A sum of squares for a multi-spin Ising model in a transverse field on an infinite chain with second-neighbour bonds

Each site has a spin ½ with Pauli matrices X, Y, Z, and a string is a product of these. H is the sum of h over all shifts of the site numbers. Enclose the ground-state energy per site, e₀, for
  (a) h = −3Z₁Z₂Z₃ − 2X₁
  (b) h = 2Z₁Z₂Z₃ − 5X₁

Bounds are rounded outwards (lower ones down, upper ones up). Unless stated otherwise, percentages come from the rounded numbers as printed.

(a) Giving each term its own lowest eigenvalue, e₀ ≥ −5. The aim is to write the energy as a constant plus squares A†A, whose means cannot be negative. H is unchanged by shifts. Average the ground state over them, and write ≃ between operators that then have equal means. In A†A, two strings with real coefficients leave a cross term only if they commute, and a relative factor i reverses that. Take
  A₁ = 5Z₁Z₂Y₃ − 6Z₂Y₃Z₄ + 2Z₂Z₃Y₄
    A₁² = 65 − 60Z₁Z₄ − 24X₃X₄ ≃ 65 − 60Z₁Z₄ − 24X₁X₂
  A₂ = 5 − 12Z₁Z₂Z₃ − X₄ + 3iZ₁Y₂Z₃ + 4iZ₁Z₂Y₃ − 2iZ₂Z₃Y₄ + 6Z₁Z₄
    A₂†A₂ = 235 − 120Z₁Z₂Z₃ − 10X₄ + 60Z₁Z₄ − 72X₂ − 96X₃ − 148Z₂Z₃Z₄ + 24X₂X₃ ≃ 235 − 268Z₁Z₂Z₃ − 178X₁ + 60Z₁Z₄ + 24X₁X₂
Let W = A₁² + A₂†A₂, and compare it with the energy term by term:
operator | coefficient in W | in 90h
Z₁Z₂Z₃ | −268 | −270
X₁ | −178 | −180
Z₁Z₄ | −60 + 60 = 0 | 0
X₁X₂ | −24 + 24 = 0 | 0
1 | 65 + 235 = 300 | 0
So 90h ≃ W − 300 − 2Z₁Z₂Z₃ − 2X₁. As ⟨W⟩ ≥ 0 and no string's mean exceeds 1 in size, e₀ ≥ (−300 − 2 − 2)/90 = −152/45 ≥ −3.3778.

For an upper bound, take the state (unnormalized, with Z = 1 on ↑), repeated every two sites:
  7|↑↑⟩ + |↑↓⟩ + |↓↑⟩ on sites 2 and 3, with ⟨X₂⟩ = ⟨X₃⟩ = 14/51, ⟨Z₂⟩ = ⟨Z₃⟩ = 49/51, ⟨Z₂Z₃⟩ = 47/51
A term's mean is the product of its parts' means in the blocks. The terms of h and of its shift by 1 give e₀ ≤ [−3·(49/51)·(47/51) − 2·(14/51) − 3·(47/51)·(49/51) − 2·(14/51)]/2 = −2779/867 ≤ −3.2053.

Hence −3.3778 ≤ e₀ ≤ −3.2053, a gap of 5.4% of the trial energy's depth below the spectrum's mean (at 0). A ring of 12 sites gives −3.236 (uncertified). Of the unrounded lower bound's slack in that ring, in shares rounded to add up, the squares in turn hold 50%, 37%, and the leftover terms 13%.

(b) Term by term, e₀ ≥ −7. Average as before. Take
  A₁ = 9 + 4Z₁Z₂Z₃ − 9X₃ − 2iZ₁Y₂Z₃ + 2iZ₂Z₃Y₄
    A₁†A₁ = 186 + 72Z₁Z₂Z₃ − 162X₃ − 16X₂ + 36Z₁Y₂Y₃ − 36Z₂Y₃Y₄ ≃ 186 + 72Z₁Z₂Z₃ − 178X₁
Let W = A₁†A₁:
operator | in W | in 36h
Z₁Z₂Z₃ | 72 | 72
X₁ | −178 | −180
1 | 186 | 0
So 36h ≃ W − 186 − 2X₁. Thus e₀ ≥ (−186 − 2)/36 = −47/9 ≥ −5.2223.

For an upper bound, take the state with X₁ = X₂ = 1, repeated every two sites. Only products of the fixed strings have nonzero means, so ⟨Z₁Z₂Z₃⟩ = ⟨Z₂Z₃Z₄⟩ = 0. The terms of h and of its shift by 1 give e₀ ≤ [−5 − 5]/2 = −5.

Hence −5.2223 ≤ e₀ ≤ −5, a gap of 4.4% of the trial energy's depth below the spectrum's mean (at 0). A ring of 12 sites gives −5.136.